Exact dimer ground states of a spin-(½, ½, 3/2, 3/2) chain with two dimers per cell

Each cell n ∈ ℤ has spins aₙ, bₙ, cₙ and dₙ of lengths ½, ½, 3/2 and 3/2 (ħ = 1), in that order. With Tₙ = aₙ + bₙ and Uₙ = cₙ + dₙ,

H = D + λV, D = Σₙ [0.5 Tₙ² + Uₙ²], V = Σₙ [cₙ·Tₙ₊₁ + aₙ₊₁·Tₙ + bₙ·Uₙ].

Singlets on these dimers have energy 0. Bracket the range −λ₋ ≤ λ ≤ λ₊ in which no state is lower.

Bounds are rounded outwards (lower ones down, upper ones up), but values after ≈ are rounded to the nearest. Percentages come from the printed bounds.

If C is a spin, or a sum of spins, outside a dimer of total spin T, and has length at most ℓ, then −r T²/2 ≤ C·T ≤ ℓ T²/2, with r = 1 for ℓ = ½ and ℓ + 1 otherwise, the triplet being the worst case. H ≥ 0 as long as each dimer's term in D pays for its terms in λV.

For λ > 0, the terms of V, grouped by dimer, obey (cₙ₋₁ + aₙ₊₁)·Tₙ ≥ −3 Tₙ²/2 and bₙ·Uₙ ≥ −Uₙ²/2, so λ₊ ≥ 1/3. H is also the sum of the translates of

0.25 T₁² + 0.25 T₂² + U₁² + λ[c₁·T₂ + a₂·T₁ + b₁·U₁],

which on a₁…b₂ first turns negative at |λ| = 0.5722 for total spin 0, 0.5794 for 1, 1.2913 for 2 and 3.8563 for 3 (and no sooner for any other), so λ₊ ≥ 0.572.

Any state with ⟨λV⟩ < 0 wins once |λ| > ⟨D⟩/|⟨V⟩|. Trial states that gained little or nothing are left out. As a product state that repeats every two cells, couple d₁ + b₂ (spin 2) with c₁ to total spin ½, pointing down, so that ⟨c₁·d₁⟩ = −27/8, ⟨c₁·b₂⟩ = −9/8, ⟨dᶻ₁⟩ = −3/4, ⟨bᶻ₂⟩ = −1/4 and ⟨cᶻ₁⟩ = 1/2; likewise d₂ + b₃ with c₂, pointing up; point a₁ up and a₂ down. Per cell this has ⟨D⟩ = 13/8 and ⟨V⟩ = −29/16, so λ₊ ≤ 26/29 ≈ 0.8966. The best state of a finite run, with singlets elsewhere, gives λ₊ ≤ 0.7194 on c₁…b₃ (total spin 1). Matrix-product states of bond dimension χ give λ₊ ≤ 1.2074/1.9981 ≤ 0.6043 (χ = 8) and 1.0156/1.7079 ≤ 0.5947 (χ = 16). Sharing each term among its copies in a cluster, equally or optimally, gives these lower bounds on λ₊:

best cluster tried of each length | equal shares | optimized | short of 0.5947 by | time
a₁…b₂ | 0.572 | 0.572 | 3.8% | 0.04 s
a₁…c₂ | 0.572 | 0.572 | 3.8% | 0.08 s
c₁…b₃ | 0.542 | 0.581 | 2.3% | 0.9 s
b₁…b₃ | 0.528 | 0.584 | 1.8% | 4 s

So 0.584 ≤ λ₊ ≤ 0.5947. The lower bound comes from the row b₁…b₃, and the upper from the state with χ = 16, by separate certificates that are not printed.

For λ < 0, the terms of −V, grouped by dimer, obey −(cₙ₋₁ + aₙ₊₁)·Tₙ ≥ −2 Tₙ²/2 and −bₙ·Uₙ ≥ −(1/2) Uₙ²/2, so λ₋ ≥ 1/2. H is also the sum of the translates of

0.18 T₁² + 0.32 T₂² + U₁² + λ[c₁·T₂ + a₂·T₁ + b₁·U₁],

which on a₁…b₂ first turns negative at |λ| = 0.81496 for total spin 1, 0.8178 for 2, 1.5291 for 3 and 2.5450 for 4 (and no sooner for any other), so λ₋ ≥ 0.814.

As a product state that repeats every cell, couple c₁ + b₂ (spin 2) with d₁ to total spin ½, pointing up, so that ⟨c₁·d₁⟩ = −27/8, ⟨d₁·b₂⟩ = −9/8, ⟨cᶻ₁⟩ = 3/4, ⟨bᶻ₂⟩ = 1/4 and ⟨dᶻ₁⟩ = −1/2; point a₁ up. Per cell this has ⟨D⟩ = 13/8 and ⟨V⟩ = 25/16, so λ₋ ≤ 26/25 ≈ 1.0400. Finite runs give λ₋ ≤ 0.9181 on c₁…b₃ (total spin 1). Matrix-product states give λ₋ ≤ 1.4365/1.6970 ≤ 0.8465 (χ = 4) and 1.3541/1.6242 ≤ 0.8338 (χ = 8). The shares printed above for a₁…b₂ are rounded, so its optimized bound below is higher. Clusters give these lower bounds on λ₋:

best cluster tried of each length | equal shares | optimized | short of 0.8338 by | time
a₁…b₂ | 0.735 | 0.817 | 2.0% | 0.02 s
a₁…c₂ | 0.735 | 0.817 | 2.0% | 0.08 s
c₁…b₃ | 0.731 | 0.822 | 1.4% | 0.8 s
b₁…b₃ | 0.715 | 0.8246 | 1.1% | 4 s

So 0.8246 ≤ λ₋ ≤ 0.8338. The lower bound comes from the row b₁…b₃, and the upper from the state with χ = 8, by separate certificates that are not printed.